Quantum free energy of a double well with a promoting mode at T = 1/2

With ħ and Boltzmann's constant 1, H = (p_x² + p_y²)/2 + V on the whole plane, and V = −x² + (9/2)y² + (1/2)(x² − 2y)² + (1/4)x⁴. Bound F = −T ln Z, where Z = tr e^(−H/T).

Bounds are rounded outwards (lower ones down, upper ones up), and the gaps between them come from the printed numbers, unless stated otherwise.

Expanded, V = (3/4)x⁴ − 2x²y − x² + (13/2)y².

Take a Gaussian state centred at (0, 1/15) with covariances [13/30, 0; 0, 2/15] in position and [3/4, 0; 0, 15/8] in momentum. By Wick, ⟨x⁴⟩ = 169/300, ⟨x²y⟩ = 13/450, ⟨x²⟩ = 13/30 and ⟨y²⟩ = 31/225, so ⟨H⟩ = 21/16 + 169/400 − 13/225 − 13/30 + 403/450 = 3851/1800. The covariances' product has eigenvalues (n + ½)² = 1/4, 13/40, and those Bose occupations give the entropy S = Σ[(n + 1)ln(n + 1) − n ln n] ≈ 0.2588. Any state has ⟨H⟩ − TS ≥ F (Gibbs–Bogoliubov), so F ≤ 2.0101.

Oscillator states |n,m⟩ of frequencies 14/11 and 40/11 about (0, 1/11) have ⟨H⟩ ≈ 0.69452n² + 0.40231n + 3.6057m + 2.0577, whose lowest values are 2.058, 3.155, 5.640, 5.663, 6.760, 9.246. By Peierls's inequality their Boltzmann factors sum to at most Z, so all those with n, m ≤ 17 together give F ≤ 2.0042.

From below, V = (1/4)x² + (9/2)y² − (3/2)y − 17/32 + P with P = (1/2)(x² − 2y − 3/4)² + (1/4)(x² − 1)² ≥ 0. Dropping P lowers every level, and leaves a harmonic well with floor −21/32 at (0, 1/6) and ω² = 1/2, 9. The floor plus Σ T ln(2 sinh(ω/2T)), about −0.65625 + 0.21428 + 1.49876, gives F ≥ 1.0567.

Golden–Thompson, tr e^(A+B) ≤ tr e^A e^B, puts F above its classical value: Z ≤ (T/2π) ∫e^(−V/T). The first factor is 0.079577, and interval arithmetic puts the integral at most 2.2063, so F ≥ 0.8698.

Jensen's inequality for paths about their centroid (Feynman–Hibbs) smears V with variance 1/(12T) = 1/6 into (3/4)x⁴ − 2x²y − (1/4)x² + (13/2)y² − (1/3)y + 47/48. The same formula then bounds Z from below, with an integral of at least 0.149638, so F ≤ 2.2153.

Another split, picked for its gap in a larger basis, is V = (5/2)x² + (9/2)y² − 4y − 17/4 + P with P = (1/2)(x² − 2y − 2)² + (1/4)(x² − 3)². Now keep P, and let Π project on the harmonic well's states of few quanta. The levels of ΠHΠ bound F from above. Replacing P by the smaller PΠ(ΠPΠ)⁻¹ΠP (Bazley–Fox) bounds it from below, and changes only finitely many harmonic levels, so the rest sum exactly. Gaps are relative to the estimated mean energy above V's minimum, Δ ≈ 2.53.
quanta | states | F ≥ | F ≤ | gap/Δ | time
1 | 3 | 1.082 | 2.339 | 50% | <0.01 s
2 | 6 | 1.781 | 1.999 | 8.6% | <0.01 s
4 | 15 | 1.889 | 1.902 | 0.51% | <0.01 s
6 | 28 | 1.8925 | 1.8950 | 0.099% | <0.01 s
8 | 45 | 1.89288 | 1.89325 | 0.015% | 0.01 s
12 | 91 | 1.892969 | 1.892982 | 0.00051% | 0.03 s
16 | 153 | 1.8929717 | 1.8929721 | 1.6×10⁻⁵% | 0.06 s
With 15 states the first levels lie in [1.966, 1.976], [2.88, 2.92], [4.42, 4.49], [5.70, 5.76], [5.87, 6.20], [6.96, 7.37]. With the first split, 45 states would leave an unrounded gap of 1.7% of Δ.

These are the bounds on F over a range of temperatures, with each simple method's parameters chosen anew.
T | harmonic: F ≥ | classical: F ≥ | 153 states | Gaussian: F ≤ | Peierls: F ≤ | Hibbs: F ≤
1 | 0.548 | 0.891 | [1.541, 1.542] | 1.740 | 1.701 | 1.609
1/2 | 1.056 | 0.869 | [1.892, 1.893] | 2.011 | 2.005 | 2.216
1/4 | 1.191 | 0.563 | [1.962, 1.963] | 2.051 | 2.049 | 3.115
1/8 | 1.216 | 0.250 | [1.968, 1.969] | 2.053 | 2.051 | 5.361